Solvable potentials from below for a linear potential in five dimensions

(a) A particle in five dimensions has H = −∇² + V with V = 2r (ħ²/2m = 1). E₀ < E₁ < … are its levels with angular momentum ℓ = 2. Bound the first levels from below, each by its own solvable potential, and enclose the spacing E₁ − E₀.
(b) As in (a), with ℓ = 3.

Bounds are rounded outwards (lower ones down, upper ones up). Percentages and bounds on E₁ − E₀ come from the rounded numbers as printed.

(a) Writing ψ = r²Yf(r), with Y a spherical harmonic, makes f a radial function in 9 dimensions, with ∇²f = f″ + 8f′/r and weight r⁸.

By the min–max principle, V ≥ V₀ + C everywhere puts each level at least C above the matching level of V₀. The best V₀ can differ for each n.

Level n = 0. The Coulomb potential V₀ = −12/r has levels eₙ = −36/(n + 4)². Since
  r(V − V₀ − 480/49) = 2r² − 480r/49 + 12 = 2(r − 120/49)² + 12/2401 ≥ 0
min–max gives E₀ ≥ −9/4 + 480/49 = 1479/196.

Level n = 1. The Coulomb potential V₀ = −16/r has levels eₙ = −64/(n + 4)². Since
  r(V − V₀ − 45/4) = 2r² − 45r/4 + 16 = 2(r − 45/16)² + 23/128 ≥ 0
min–max gives E₁ ≥ −64/25 + 45/4 = 869/100.

Level n = 2. The Coulomb potential V₀ = −24/r has levels eₙ = −144/(n + 4)². Since
  r(V − V₀ − 83/6) = 2r² − 83r/6 + 24 = 2(r − 83/24)² + 23/288 ≥ 0
min–max gives E₂ ≥ −4 + 83/6 = 59/6.

Upper bounds. The eigenvalues of H on any two-dimensional subspace, its Ritz values, lie above E₀ and E₁ in turn. Take φ = r⁴ e^(−3r) and the orthogonal χ = (r − 17/6)φ. Matrix elements are taken as (g, Hh) = ∫(g′h′ + Vgh). Averaging over the normalized φ², ⟨rⁿ⁺¹⟩/⟨rⁿ⟩ = (n + 17)/6, so ⟨1/r²⟩ = 3/20, ⟨1/r⟩ = 3/8, ⟨r⟩ = 17/6, ⟨r²⟩ = 17/2 and ⟨r³⟩ = 323/12. Then
  (φ, Hφ) = ⟨2r + 9 − 24/r + 16/r²⟩ = 17/3 + 9 − 9 + 12/5 = 121/15
  (φ, Hχ) = ⟨2r² + 10r/3 − 105/2 + 88/r − 136/(3r²)⟩ = 17 + 85/9 − 105/2 + 33 − 34/5 = 13/90
  (χ, Hχ) = ⟨2r³ − 7r²/3 − 1169r/18 + 1001/4 − 306/r + 1156/(9r²)⟩ = 323/6 − 119/6 − 19873/108 + 1001/4 − 459/4 + 289/15 = 2569/540
  ‖χ‖² = ⟨r² − 17r/3 + 289/36⟩ = 17/2 − 289/18 + 289/36 = 17/36
The Ritz values solve (E − 121/15)(E − 2569/255) = 169/3825, so E₀ ≤ 771/85 − √((256/255)² + 169/3825) < 8.05 and E₁ ≤ 771/85 + √((256/255)² + 169/3825) < 10.10.

So 7.54 ≤ E₀ ≤ 8.05 and 8.69 ≤ E₁ ≤ 10.10, which gives 0.64 ≤ E₁ − E₀ ≤ 2.56. Numerically (not certified) the levels are 8.018, 10.052 and 11.913, so the lower bounds 7.54, 8.69 and 9.83 miss by 24%, 67% and 102% of the first spacing.

(b) Writing ψ = r³Yf(r), with Y a spherical harmonic, makes f a radial function in 11 dimensions, with ∇²f = f″ + 10f′/r and weight r¹⁰.

Level n = 0. The Coulomb potential V₀ = −50/(3r) has levels eₙ = −625/(9(n + 5)²). Since
  r(V − V₀ − 23/2) = 2r² − 23r/2 + 50/3 = 2(r − 23/8)² + 13/96 ≥ 0
min–max gives E₀ ≥ −25/9 + 23/2 = 157/18.

Level n = 1. The Coulomb potential V₀ = −20/r has levels eₙ = −100/(n + 5)². Since
  r(V − V₀ − 101/8) = 2r² − 101r/8 + 20 = 2(r − 101/32)² + 39/512 ≥ 0
min–max gives E₁ ≥ −25/9 + 101/8 = 709/72.

Level n = 2. The Coulomb potential V₀ = −30/r has levels eₙ = −225/(n + 5)². Since
  r(V − V₀ − 77/5) = 2r² − 77r/5 + 30 = 2(r − 77/20)² + 71/200 ≥ 0
min–max gives E₂ ≥ −225/49 + 77/5 = 2648/245.

Upper bounds. Take φ = r⁴ e^(−3r) and the orthogonal χ = (r − 19/6)φ. Averaging over the normalized φ², ⟨rⁿ⁺¹⟩/⟨rⁿ⟩ = (n + 19)/6, so ⟨1/r²⟩ = 2/17, ⟨1/r⟩ = 1/3, ⟨r⟩ = 19/6, ⟨r²⟩ = 95/9 and ⟨r³⟩ = 665/18. Then
  (φ, Hφ) = ⟨2r + 9 − 24/r + 16/r²⟩ = 19/3 + 9 − 8 + 32/17 = 470/51
  (φ, Hχ) = ⟨2r² + 8r/3 − 111/2 + 96/r − 152/(3r²)⟩ = 190/9 + 76/9 − 111/2 + 32 − 304/51 = 29/306
  (χ, Hχ) = ⟨2r³ − 11r²/3 − 1205r/18 + 1145/4 − 1102/(3r) + 1444/(9r²)⟩ = 665/9 − 1045/27 − 22895/108 + 1145/4 − 1102/9 + 2888/153 = 899/153
  ‖χ‖² = ⟨r² − 19r/3 + 361/36⟩ = 95/9 − 361/18 + 361/36 = 19/36
The Ritz values solve (E − 470/51)(E − 3596/323) = 841/49419, so E₀ ≤ 9859/969 − √((929/969)² + 841/49419) < 9.21 and E₁ ≤ 9859/969 + √((929/969)² + 841/49419) < 11.15.

So 8.72 ≤ E₀ ≤ 9.21 and 9.84 ≤ E₁ ≤ 11.15, which gives 0.63 ≤ E₁ − E₀ ≤ 2.43. Numerically (not certified) the levels are 9.198, 11.111 and 12.885, so the lower bounds 8.72, 9.84 and 10.80 miss by 25%, 66% and 109% of the first spacing.